Is the CCSD density matrix that of any state? Trifluoroethylene (C₂HF₃) with C1–C2 at 2.6 Å, (10e, 9o)

The model geometry is planar Cs, with these bond lengths in Å: C1–F1 1.33; C1–C2 1.32; C2–F2 1.32; C2–F3 1.32; C1–H 1.08. Angles: F1–C1–C2 122°, F2–C2–C1 127°, F3–C2–C1 122°, H–C1–C2 123°. Dihedral: F1–C1–C2–F2 0°. From there C1–C2 is set to 2.6 Å, the pieces moving rigidly. H is the Coulomb Hamiltonian of 10 electrons in the 9 natural orbitals of a ¹A′ CASSCF/6-31G solution, with 15 inner orbitals (13 a′, 2 a″) kept full. This finite model is defined by its integrals in double precision, and its lower bounds say nothing about the continuum.

Orbitals (Cs labels; main atomic weights):
1 (a′): on C2; C2 2s 70%, C2 2p 18%
2 (a′): σ(C1–H); H 1s 43%, C1 2p 32%
3 (a″): F3 2pπ
4 (a′): σ(C2–F3); F3 2p 67%, C2 2p 27%
5 (a′): on C1; C1 2p 49%, C1 2s 42%
6 (a″): C1 2pπ
7 (a′): σ*(C2–F3); C2 2p 48%, F3 2p 19%, non-valence 14%
8 (a″): π*(C2–F2, C2–F3); C2 2p 65%, F3 2p 8%, non-valence 23%
9 (a′): σ*(C1–H); H 1s 52%, C1 2p 30%

The determinant Φ with occupations |222220000⟩ lies at −374.2241 hartree. E is H's lowest singlet eigenvalue, in millihartree (mEh) from there, and −E will be called the correlation energy. Which positivity conditions do the CCSD moments break, and does that take the CCSD energy below E?

Energy bounds are rounded outwards (lower ones down, upper ones up), and the Hartree–Fock, MP2, CCSD and CCSD(T) energies towards E. The bounds' gaps, and the percentages that follow, come from the printed numbers.

⟨H⟩ is linear in the one- and two-electron density matrices (the moments), so its minimum under conditions that every state obeys is a lower bound, here certified in interval arithmetic. The minimizing moments are called the optimum. With annihilators a, occupations n = a†a and their total N, ⟨B†B⟩ ≥ 0 for any linear combination B of monomials aa (D), a†a† (Q) or a†a (G). For aaa (T1) or a†aa (T2), the three-electron terms cancel in ⟨B†B + BB†⟩ ≥ 0. The moments are spin-invariant, and obey the sum rules ⟨X(N − 10)⟩ = ⟨XS_z⟩ = 0 for X = 1 or a†a.

Full CI (2,688 ¹A′ functions) gives a state Ψ with the leading weights |222220000⟩ 0.904, |222202000⟩ 0.057, |221120110⟩ 0.011, |222020200⟩ 0.0069, |202220002⟩ 0.0064, |220220020⟩ 0.0053. Ψ proves E ≤ −105.073 and is numerically exact, so a lower bound's gap to that is its own slack. MP2, CCSD (iterated from the CISD amplitudes) and CCSD(T) are floating-point values for the same H, on the restricted Hartree–Fock solution that Φ relaxes to. Its HOMO–LUMO gap is 0.47 hartree. In mEh from Φ, it lies at −1.192, MP2 at −77.096, CCSD at −103.492 and CCSD(T) at −104.764.

The CCSD moments are symmetrized matrix elements between its left (Λ) and right states. They obey the sum rules and give its energy, but since the two states differ, squares need not be positive. Like the optima, they are uncertified. In this selection, n with no arrow counts both spins, and S is an orbital's spin.
rounded mean of | Ψ | CCSD | DQG+T1+T2 | DQG
n₁ | 1.996 | 1.996 | 1.996 | 1.988
n₂ | 1.981 | 1.981 | 1.981 | 1.975
n₃ | 1.975 | 1.977 | 1.975 | 1.970
n₄ | 1.972 | 1.973 | 1.972 | 1.967
n₅ | 1.877 | 1.881 | 1.876 | 1.853
n₆ | 0.121 | 0.118 | 0.122 | 0.159
n₇ | 0.029 | 0.028 | 0.030 | 0.032
n₈ | 0.028 | 0.026 | 0.029 | 0.031
n₉ | 0.020 | 0.020 | 0.020 | 0.024
a†₆↑a†₆↓a₅↓a₅↑ | −0.235 | −0.232 | −0.235 | −0.233
a†₇↑a†₇↓a₄↓a₄↑ | −0.086 | −0.086 | −0.086 | −0.093
a†₉↑a†₉↓a₂↓a₂↑ | −0.084 | −0.084 | −0.084 | −0.095
S₃·S₈ | −0.009 | −0.008 | −0.008 | −0.008

An eigenvalue is the least value of a condition's mean square over B with coefficients of norm 1. For the CCSD moments:
condition | eigenvalue | its operator B
D | −0.00011 | 0.85 a₉↓a₉↑ − 0.50 a₆↓a₆↑ − 0.10 a₅↓a₅↑ + …
Q | −0.00009 | 0.56 a†₅↑a†₅↓ − 0.54 a†₂↑a†₂↓ + 0.33 a†₂↑a†₅↓ − 0.33 a†₂↓a†₅↑ − 0.25 a†₄↑a†₅↓ + …
G | −0.00006 | 0.54 a†₂↑a₆↑ − 0.54 a†₂↓a₆↓ + 0.33 a†₅↑a₆↑ − 0.33 a†₅↓a₆↓ − 0.23 a†₄↑a₆↑ + …
T1 | −0.00002 | 0.84 a₈↓a₈↑a₁↑ − 0.44 a₇↓a₇↑a₁↑ + 0.26 a₇↓a₇↑a₄↑ + …
T2 | −0.00053 | 0.45 n₆↑a₅↑ + 0.45 n₆↓a₅↑ − 0.27 a†₅↓a₆↓a₆↑ − 0.27 n₉↓a₂↑ − 0.27 n₉↑a₂↑ + …

CCSD violates D, for example on orbitals 1 [on C2], 5 [on C1], 6 [C1 2pπ] and 8 [π*(C2–F2, C2–F3)]. Take B₁ = a₅↑a₁↑ and B₂ = a₈↑a₆↑.
rounded mean of | Ψ | CCSD
B₁†B₁ = n₁↑n₅↑ | 0.936534 | 0.938296
B₂†B₂ = n₆↑n₈↑ | 0.000866 | 0.000014
B₁†B₂ = a†₁↑a†₅↑a₈↑a₆↑ | 0.004359 | 0.004145
In the last column the cross term's size exceeds the Cauchy–Schwarz limit √(0.938296×0.000014) = 0.003624. For B = B₁ − 171B₂, ⟨B†B⟩ = 0.938296 + 29241×0.000014 − 342×0.004145 = −0.069920, against 24.768462 in Ψ.

CCSD violates Q, for example on orbitals 3 [F3 2pπ], 4 [σ(C2–F3)] and 7 [σ*(C2–F3)]. Take B₁ = a†₇↑a†₇↓, B₂ = a†₄↑a†₄↓ and B₃ = a†₃↑a†₃↓.
rounded mean of | Ψ | CCSD
B₁†B₁ = (1−n₇↑)(1−n₇↓) = 1 − n₇↑ − n₇↓ + n₇↑n₇↓ | 0.979117 | 0.980170
B₂†B₂ = (1−n₄↑)(1−n₄↓) = 1 − n₄↑ − n₄↓ + n₄↑n₄↓ | 0.007740 | 0.007555
B₃†B₃ = (1−n₃↑)(1−n₃↓) = 1 − n₃↑ − n₃↓ + n₃↑n₃↓ | 0.006349 | 0.005562
B₁†B₂ = a₇↓a₇↑a†₄↑a†₄↓ = a†₄↑a†₄↓a₇↓a₇↑ | −0.085870 | −0.085897
B₁†B₃ = a₇↓a₇↑a†₃↑a†₃↓ = a†₃↑a†₃↓a₇↓a₇↑ | −0.012059 | −0.012188
B₂†B₃ = a₄↓a₄↑a†₃↑a†₃↓ = a†₃↑a†₃↓a₄↓a₄↑ | 0.001651 | 0.001669
For B = B₁ + 12B₂ − B₃, the last column gives ⟨B†B⟩ = 0.980170 + 144×0.007555 + 0.005562 − 24×0.085897 + 2×0.012188 − 24×0.001669 = −0.003556, against 0.023640 in Ψ.

CCSD violates G, for example on orbitals 2 [σ(C1–H)], 5 [on C1] and 9 [σ*(C1–H)]. Take B₁ = a†₉↓a₂↓, B₂ = a†₂↑a₉↑ and B₃ = a†₅↑a₉↑.
rounded mean of | Ψ | CCSD
B₁†B₁ = n₂↓(1−n₉↓) = n₂↓ − n₂↓n₉↓ | 0.988719 | 0.988712
B₂†B₂ = (1−n₂↑)n₉↑ = n₉↑ − n₂↑n₉↑ | 0.008304 | 0.008249
B₃†B₃ = (1−n₅↑)n₉↑ = n₉↑ − n₅↑n₉↑ | 0.002332 | 0.001817
B₁†B₂ = a†₂↓a₉↓a†₂↑a₉↑ = a†₂↑a†₂↓a₉↓a₉↑ | −0.083977 | −0.083887
B₁†B₃ = a†₂↓a₉↓a†₅↑a₉↑ = −a†₂↓a†₅↑a₉↓a₉↑ | 0.032579 | 0.032643
B₂†B₃ = −n₉↑a†₅↑a₂↑ | −0.003599 | −0.003721
For B = B₁ + 20B₂ + 24B₃, the last column gives ⟨B†B⟩ = 0.988712 + 400×0.008249 + 576×0.001817 − 40×0.083887 + 48×0.032643 − 960×0.003721 = −0.025872, against 0.403223 in Ψ.

The lower bounds L are:
conditions | L | gap over −E | seconds
DQ | −2176.775 | 1972% | 0.7
DQG | −114.127 | 8.6% | 1.2
DQG+T1 | −107.861 | 2.7% | 1.8
DQG+T1+T2 | −105.314 | 0.23% | 19
Each comes with an identity ⟨H⟩ − L = a sum of squares, which holds for any moments that obey the sum rules. Split by condition, the certificates found give, in mEh:
certificate | moments | D | Q | G | T1 | T2 | rounding | ⟨H⟩ − L
DQ | Ψ | 169.796 | 1901.906 | – | – | – | 0.000 | 2071.702
DQ | CCSD | 167.162 | 1906.121 | – | – | – | 0.000 | 2073.283
DQG | Ψ | 0.871 | 1.463 | 6.718 | – | – | 0.002 | 9.054
DQG | CCSD | 0.888 | 1.645 | 8.102 | – | – | 0.000 | 10.635
DQG+T1 | Ψ | 0.084 | 0.338 | 1.337 | 1.029 | – | 0.000 | 2.788
DQG+T1 | CCSD | 0.136 | 0.428 | 2.813 | 0.991 | – | 0.001 | 4.369
DQG+T1+T2 | Ψ | 0.000 | 0.002 | 0.059 | 0.002 | 0.176 | 0.002 | 0.241
DQG+T1+T2 | CCSD | 0.000 | 0.017 | 0.166 | 0.003 | 1.636 | 0.000 | 1.822

CCSD is at least 1.581 mEh above E (about 1.5% of −E), although no state has its moments. CCSD(T) is at least 0.309 mEh above E (about 0.29% of −E). MP2 is at least 27.977 mEh above E (about 27% of −E).